Relaxation rate of a kinetically constrained three-state chain

In equilibrium the sites of an infinite chain independently hold 0, 1 or 2, with probabilities 1/3, 1/3 and 1/3. Site i is redrawn at rate 1 in the surroundings 0·1, 1·0, 1·1, 2·1, 2·2 and at rate 2 in the surroundings 0·0, 1·2 (the dot is site i), and is frozen otherwise. Bound the generator's gap Δ.

All bounds are rounded outwards (lower ones down, upper ones up). The percentage width comes from the printed bounds.

Minus the generator is H = Σhᵢ, where hᵢ = g(1 − average over site i), and the rate g depends on the context, which is written with a dot for that site. A site with 1 on its right is always mobile, so that string can spread to free any site, and only constants are invariant.

On 2 free sites (in parentheses) between fixed ones, the slowest blocks of H are
2(00,01,02,10,11,12,21,22)0 (and 1 more with this spectrum): [[4,−2,−2,0,0,0,0,0], [−2,6,−2,0,−1,0,−1,0], [−2,−2,6,0,0,−1,0,−1], [0,0,0,2,−1,−1,0,0], [0,−1,0,−1,4,−1,−1,0], [0,0,−1,−1,−1,4,0,−1], [0,−1,0,0,−1,0,2,0], [0,0,−1,0,0,−1,0,2]]/3, characteristic polynomial x(3x³ − 15x² + 21x − 7)(27x⁴ − 135x³ + 225x² − 147x + 32), eigenvalues 0, 0.464, 0.485, 0.762, 1.43, …
2(00,01,02,10,11,12,20,21,22)1: [[2,−1,−1,0,0,0,0,0,0], [−1,4,−1,0,−1,0,0,−1,0], [−1,−1,4,0,0,−1,0,0,−1], [0,0,0,2,−1,−1,0,0,0], [0,−1,0,−1,4,−1,0,−1,0], [0,0,−1,−1,−1,4,0,0,−1], [0,0,0,0,0,0,2,−1,−1], [0,−1,0,0,−1,0,−1,4,−1], [0,0,−1,0,0,−1,−1,−1,4]]/3, characteristic polynomial x(x − 1)²(x − 2)²(3x² − 6x + 2)², eigenvalues 0, (3 − √3)/3 (×2), 1 (×2), (3 + √3)/3 (×2), 2 (×2)

Upper bounds. A test function Σₓe^(ikx)uₓ gives Δ ≤ f/S, its Dirichlet form over its variance, per site. Below, [w] is 1 where the string w occurs and 0 elsewhere. For u = [0] at k = 0, f sums probability × rate × |change|² over one direction of each move that contributes: (1→0)1 1/9 × 1/3 × 1; (2→0)1 1/9 × 1/3 × 1; 0(1→0)0 1/27 × 2/3 × 1; 0(2→0)0 1/27 × 2/3 × 1; 1(1→0)0 1/27 × 1/3 × 1; 1(1→0)2 1/27 × 2/3 × 1; 1(2→0)0 1/27 × 1/3 × 1; 1(2→0)2 1/27 × 2/3 × 1; 2(1→0)2 1/27 × 1/3 × 1; 2(2→0)2 1/27 × 1/3 × 1. S is the Fourier sum of the covariances at all distances. The best few distinct bounds from each length of string, with k the best multiple of π/2 or π/3 for each u:
u | mean | covariance at distance 0, 1, … | k | S | f | Δ ≤
[0] | 1/3 | 2/9 | 0 | 2/9 | 2/9 | 1
[00] | 1/9 | 8/81, 2/81 | π | 4/81 | 4/81 | 1
[22] | 1/9 | 8/81, 2/81 | 0 | 4/27 | 14/81 | 7/6
[002] | 1/27 | 26/729, −1/729, −1/729 | π | 26/729 | 32/729 | 16/13
[022] | 1/27 | 26/729, −1/729, −1/729 | π | 26/729 | 28/729 | 14/13
Optimizing u on 1, 2, 3, 4, 5 sites (2, 6, 18, 54, 162 parameters, 0.1 s) gives Δ ≤ 1, 0.744, 0.486, 0.401, 0.363 at k = 0, π, π, π, π.

Lower bounds. Let εₘ be the least nonzero level of m consecutive terms with the worst fixed boundary. Terms more than 1 apart commute, so their products are ≥ 0, and ‖h‖ ≤ 2. Squaring the block and adding its translates, as Knabe did, then gives Δ ≥ (mεₘ − 2)/(m − 1), which no length below makes positive. More flexibly, a semidefinite program makes Σᵢⱼhᵢhⱼ/(m − |i − j|) − γΣhᵢ/m + Y⊗1 − 1⊗Y ≥ 0 on the block, where Y acts on the excited states of m − 1 terms, within each class of strings that they connect. Over all translates Y cancels and only distant products are missing, so H² ≥ γH and Δ ≥ γ.
m | largest matrix | εₘ ≥ | that boundary | unknowns in Y | γ | seconds
2 | 9 | 0.4226 | 2…1 | 21 | fails (≈ −0.24) | 0.02
3 | 27 | 0.2161 | 2…0 | 292 | fails (≈ −0.010) | 0.08
4 | 81 | 0.2176 | 2…0 | 3057 | 0.103 | 6
5 | 243 | 0.1837 | 2…2 | – | not run | 0.4

What mattered at m = 4. Each version of that inequality is limited by a worst block state (uncertified), whose products at distance 0, 1, … add up to about the best γ, in units of its energy. With Y = 0 it has 12, 40, 37, 11% of its energy on successive terms, whereas Y forces equal shares.
version | % of its energy in the leading contexts | products by distance | γ
Y = 0 | 1·2: 27, 2·2: 25, 2·1: 18, 0·0: 15, the rest: 15 | 1.419, −1.597, 0.065, 0.009 | none
no products beyond distance 1 | 2·2: 20, 0·0: 19, 1·0: 18, 1·2: 15, the rest: 28 | 1.338, −1.379 | none
full | 2·2: 23, 2·1: 21, 0·0: 17, 0·1: 16, the rest: 23 | 1.265, −1.220, 0.047, 0.011 | 0.103

So 0.103 ≤ Δ ≤ 0.363, a width of 72% of the upper bound.